A moment bootstrap for the ionic Hubbard model on the square lattice with flux π at n = 1/4

Spin-½ electrons move on an infinite two-dimensional lattice with sites A, B, C and D in each cell. Each cell's bonds, with the far end's cell offset in brackets, are A–B, A–C, C–D, B–A(1,0), D–C(1,0), C–A(0,1), with t = 1; B–D, D–B(0,1), with t = −1. Each site has four bonds.

  H = −Σ_bonds t T_ij + Σ_sites [U d_i + ε n_i],

with T_ij = Σ_σ (c†_iσ c_jσ + h.c.), n_i = n_i↑ + n_i↓ and d_i = n_i↑ n_i↓. Here U = 12; ε = 1 on A and D; ε = −1 on B and C. There are n = 1/4 electrons per site, or 1 per cell, and e is the ground-state energy per site. Which families of operators raise the lower bound on e most?

Bounds on e are rounded outwards (lower ones down, upper ones up), and a tiny safety margin can shift even round values. Gaps and percentages come from the rounded bounds.

For any operators O_a, the matrix ⟨O_a† O_b⟩ is positive semidefinite. The expectation values (moments) of a ground state averaged over the symmetries of H obey this. So the least energy of all symmetric moments that do, and that have the given density, is a lower bound, which a sum of squares certifies. Symmetries may change signs of c, so within a type a hopping on a bond of opposite t counts with a minus sign. Sites are named by position, so B10 is site B of cell (1,0). The equations of motion
  [c↑(A11), H] = −[c↑(B01) + c↑(C10) + c↑(B11) + c↑(C11)] + c↑(A11) + 12 n↓(A11) c↑(A11),
  [c↑(B01), H] = [c↑(D00) + c↑(D01)] − [c↑(A01) + c↑(B01) + c↑(A11)] + 12 n↓(B01) c↑(B01)
suggest which O to try.

Positive density matrices on single bonds, kept throughout, give e ≥ −1.03078. At that optimum the amplitudes g = ⟨c†_i↑ c_j↑⟩ around site A have Σg² = 4 × 0.121² ≈ 0.059, within Pauli's limit ⟨n↑⟩(1 − ⟨n↑⟩) = 0.095 × 0.905 ≈ 0.086. Operators are taken from windows: those of radius 0 to 2, counted in bonds, around the sites A00 B00 hold 2, 8 and 18 sites. Taking as O every c_i and c†_i in the largest window gives −0.73035. That optimum has Σg² = 4 × 0.081² ≈ 0.026. The site is empty, spin up, spin down or doubly occupied with probabilities 0.835, 0.0825, 0.0825 and 0, for which Cauchy–Schwarz allows 0.0825(√0.835 + √0)² ≈ 0.069. Adding b_iσ = (2n_i,−σ − 1)c_iσ gives −0.71550. With windows of radius 0, 1 and 2 this bound is −1.03078, −0.75001 and −0.71550.

Upper bounds come from trial states. Uncorrelated sites, filled at random so as to minimize just the on-site terms, have energy −0.25. A Hartree–Fock state (local spins up to 0.17, a net spin of 0.12 per site) gives e ≤ −0.64075. Separate strips holding 7/8 of the bonds, in matrix-product states of bond dimension 50, give e ≤ −0.61096. A gap is the distance from a lower bound to −0.64075, relative to the energy −0.25 + 0.64075 = 0.39075 gained over the uncorrelated sites.

Each round now tries every remaining family and keeps the best. One-site operators fill the window of radius 2, and the others that of radius 1, which has 9 bonds. Here a pair i, j is a bond; l is two bonds from i; ñ_i = n_i − 1; S is the spin. Adjoints and all spin components are included. The 4-site ρ is the density matrix of the sites A00 B00 C00 D00. A ground state also has ⟨[H, O]⟩ = 0, which is tried for number-conserving O of low degree whose equation needs no new moments. Each entry is the rise of the rounded lower bound, in percent of the distance 0.07475 from −0.71550 to the upper bound, and 0 stands for anything under 0.05.
family | new moments at first | round 1 | round 2 | round 3 | round 4 | round 5 | round 6
{n_i, n_i², S_i, c†_i c_j} | 154 | 0 | 0.4 | 0.2 | 0.3 | 0.4 | 0
{c_i c_i, c_i c_j} | 53 | 0 | 0 | 0 | 0.1 | 0 | 0
ñ_i c_j | 108 | 3.7 | 2.0 | 1.8 | 0.5 | kept | kept
S_i c_j | 128 | 11.5 | kept | kept | kept | kept | kept
c†_i c_j c_j | 108 | 0 | 1.1 | 1.9 | kept | kept | kept
S_i S_j | 25 | 0 | 0 | 0 | 0 | 0 | 0
{c†_i b_j, b†_i b_j} | 231 | 0 | 0 | 0 | 0 | 0 | 0
ñ_i c_l | 181 | 1.7 | 0.7 | 0.8 | 0.5 | 1.2 | kept
S_i c_l | 236 | 4.8 | 8.4 | kept | kept | kept | kept
4-site ρ | 268 | 0 | 1.6 | 1.1 | 0.5 | 0.5 | 0.4
⟨[H, O]⟩ = 0 | 0 | 0.2 | 0.2 | 0.1 | 0.1 | 0.1 | 0.1
Once S_i c_j is in, the gain from 4-site ρ grows from 0% to 1.6%. Most of what ñ_i c_j offered in round 3 is also supplied by c†_i c_j c_j.

In the ladder each row adds to those above it. The last columns are some uncertified means at one optimum. Sums and limits use their unrounded values.
added | moments | largest matrix | seconds for this solve alone | lower bound | gap | n_i on A and D | n_i on B and C | T_ij | S_i·S_j | Σg² | its Cauchy–Schwarz limit
bonds only | 14 | 4 | <0.1 | −1.03078 | 99.8% | 0.189 | 0.311 | 0.485 | 0.000 | 0.059 | 0.077
c_i | 25 | 18 | <0.1 | −0.73035 | 23% | 0.165 | 0.335 | 0.323 | −0.011 | 0.026 | 0.069
b_i | 54 | 36 | <0.1 | −0.71550 | 19% | 0.167 | 0.333 | 0.316 | −0.012 | 0.025 | 0.070
S_i c_j | 182 | 54 | 0.2 | −0.70691 | 17% | 0.164 | 0.336 | 0.310 | 0.010 | 0.024 | 0.068
S_i c_l | 490 | 78 | 0.5 | −0.70064 | 15% | 0.164 | 0.336 | 0.308 | −0.002 | 0.024 | 0.070
c†_i c_j c_j | 684 | 96 | 1 | −0.69919 | 15% | 0.164 | 0.336 | 0.308 | −0.0003 | 0.024 | 0.070
ñ_i c_j | 924 | 114 | 3 | −0.69880 | 15% | 0.163 | 0.337 | 0.307 | 0.0003 | 0.024 | 0.070
ñ_i c_l | 1299 | 138 | 5 | −0.69791 | 15% | 0.163 | 0.337 | 0.307 | 0.0003 | 0.023 | 0.070
4-site ρ | 1501 | 138 | 6 | −0.69762 | 15% | 0.163 | 0.337 | 0.306 | 0.0005 | 0.023 | 0.070
all the others at once | 2126 | 138 | 10 | −0.69748 | 15% | 0.161 | 0.339 | 0.305 | 0.0003 | 0.023 | 0.069

From the bound −0.69762 after round 6, leaving out c_i costs 0.01517; S_i c_j costs 0.00866; b_i costs 0.00841; S_i c_l costs 0.00677; ñ_i c_j costs 0.00082; ñ_i c_l costs 0.00081; c†_i c_j c_j costs 0.00063; 4-site ρ costs 0.00029.

The gap 0.05673 of the best bound splits among the terms of H by the difference of their uncertified means (each T as on the first bond of its type):
term | coefficient per site | mean in the bound | in the best trial state | part of the gap
d_i on A and D | 6 | 0.00013 | 0.00000 | −0.0008
n_i on A and D | 0.5 | 0.16090 | 0.15172 | −0.0046
d_i on B and C | 6 | 0.00021 | 0.00000 | −0.0013
n_i on B and C | −0.5 | 0.33910 | 0.34828 | −0.0046
T_ij | −2 | 0.30521 | 0.27124 | 0.0679
These approximate parts add up to 0.0566.

Result: −0.69748 ≤ e ≤ −0.64075, a gap of 15%.